Where the heavier nuclei go in He₂H₃⁶⁺ as a piece of the square lattice

Sites 1–5 are fixed in the xy plane at (0,0), (0,1), (1,1), (2,1) and (2,2), in units of 0.7. Arrangement I has He on 1 and 2; II has He on 1 and 3; III has He on 1 and 4; IV has He on 1 and 5; V has He on 2 and 3; VI has He on 2 and 4. The other sites hold protons. An electron in ℝ³ has H = −½Δ − Σ Zᵢ/rᵢ in atomic units, Zᵢ being the 5 charges and rᵢ its distances to them. How do I, II, III, IV, V and VI rank by the ground energy E, and by E + U with the nuclear repulsion U?

Bounds are rounded outwards (lower ones down, upper ones up). Differences and the percentage come from the printed bounds.

First, each one's point group, its repulsion, and the upper bound from an atomic orbital exp(−Zᵢrᵢ) on the best site:
I (Cs): U = 8/0.7 + 3/√0.98 + 2/1.4 + 4/√2.45 + 2/√3.92 is in [19.453259, 19.453260]. Site 2 feels the potential 3/0.7 + 1/1.4 + 1/1.57 ≈ 5.64, and gives E ≤ −6.99.
II (Cs): U = 7/0.7 + 6/√0.98 + 1/1.4 + 3/√2.45 + 2/√3.92 is in [19.701983, 19.701984]. Site 3 feels the potential 2/0.7 + 3/0.990 ≈ 5.89, and gives E ≤ −7.29.
III (Cs): U = 7/0.7 + 3/√0.98 + 2/1.4 + 5/√2.45 + 2/√3.92 is in [18.663564, 18.663565]. Site 4 feels the potential 2/0.7 + 1/1.4 + 2/1.57 ≈ 4.85, and gives E ≤ −6.41.
IV (C₂h): U = 6/0.7 + 4/√0.98 + 1/1.4 + 4/√2.45 + 4/√3.92 is in [17.902135, 17.902136]. Site 1 feels the potential 1/0.7 + 1/0.990 + 1/1.57 + 2/1.98 ≈ 4.09, and gives E ≤ −5.81.
V (Cs): U = 9/0.7 + 4/√0.98 + 2/1.4 + 3/√2.45 + 1/√3.92 is in [20.748030, 20.748031]. Site 3 feels the potential 3/0.7 + 2/0.990 ≈ 6.31, and gives E ≤ −7.56.
VI (C₂h): U = 8/0.7 + 2/√0.98 + 4/1.4 + 4/√2.45 + 1/√3.92 is in [19.366601, 19.366602]. Site 2 feels the potential 2/0.7 + 2/1.4 + 1/1.57 ≈ 4.92, and gives E ≤ −6.48.

By Lieb's monotonicity theorem, E can't fall if none of the 10 distances shrinks. No matching of equal nuclei does that for any two of I, II, III, IV, V and VI.

Write E = −k²/2. Relative to −½Δ + k²/2, each k/rᵢ has the eigenvalue 1/n on the nth shell of Sturmians (hydrogen orbitals with exponent k) about its site. Raising these to 1/(N+1) past shell N can only strengthen the attraction, and dropping them only weaken it, so finite matrices enclose E (Birman–Schwinger). The table has these enclosures, and how many of the 15 pairs they order.
N | I | II | III | IV | V | VI | by E | by E+U | time
2 | [−8.66, −6.22] | [−8.40, −6.14] | [−7.97, −5.57] | [−7.73, −5.27] | [−8.83, −6.56] | [−8.15, −5.82] | 0 | 0 | 0.2 s
4 | [−7.95, −7.50] | [−7.88, −7.61] | [−7.29, −6.98] | [−6.98, −6.64] | [−8.32, −8.03] | [−7.55, −7.26] | 11 | 11 | 0.2 s
6 | [−7.87, −7.75] | [−7.829, −7.760] | [−7.227, −7.145] | [−6.906, −6.821] | [−8.267, −8.194] | [−7.490, −7.414] | 14 | 14 | 0.3 s
8 | [−7.847, −7.801] | [−7.816, −7.785] | [−7.213, −7.178] | [−6.890, −6.854] | [−8.254, −8.221] | [−7.477, −7.443] | 14 | 14 | 1.0 s
11 | [−7.838, −7.819] | [−7.810, −7.796] | [−7.206, −7.190] | [−6.883, −6.868] | [−8.248, −8.232] | [−7.470, −7.455] | 15 | 14 | 6.0 s

N = 11 leaves open II/VI in E + U. The ground state is invariant under its point group, and the same shells give a floor ρ under the second invariant level. So an invariant Gaussian trial function with variance σ² has Temple's E ≥ ⟨H⟩ − σ²/(ρ − ⟨H⟩).
II: 410 functions (16 s) give E ≤ ⟨H⟩ ≤ −7.804664 and σ² ≤ 0.000266; with ρ = −5.76, E(II) ≥ −7.804664 − 0.000266/2.044664 ≥ −7.80480.
VI: 214 functions (11 s) give E ≤ ⟨H⟩ ≤ −7.4642051 and σ² ≤ 0.000229; with ρ = −3.51, E(VI) ≥ −7.4642051 − 0.000229/3.9542051 ≥ −7.464264.

With the best bounds above, the differences in E are I − V in [0.394, 0.429], II − I in [0.014, 0.034], VI − II in [0.34040, 0.34060], III − VI in [0.258, 0.275] and IV − III in [0.307, 0.338]. So V < I < II < VI < III < IV. The widest enclosure is 1.4% of the least difference between V and IV, 1.349. Despite a smaller U, I binds the electron better than II. The single orbitals wrongly put II below I. The differences in E + U are III − IV in [0.423, 0.455], I − III in [0.141, 0.177], II − I in [0.262, 0.283], VI − II in [0.00501, 0.00522] and V − VI in [0.597, 0.614]. So IV < III < I < II < VI < V. I beats VI and II beats VI in spite of more repulsion.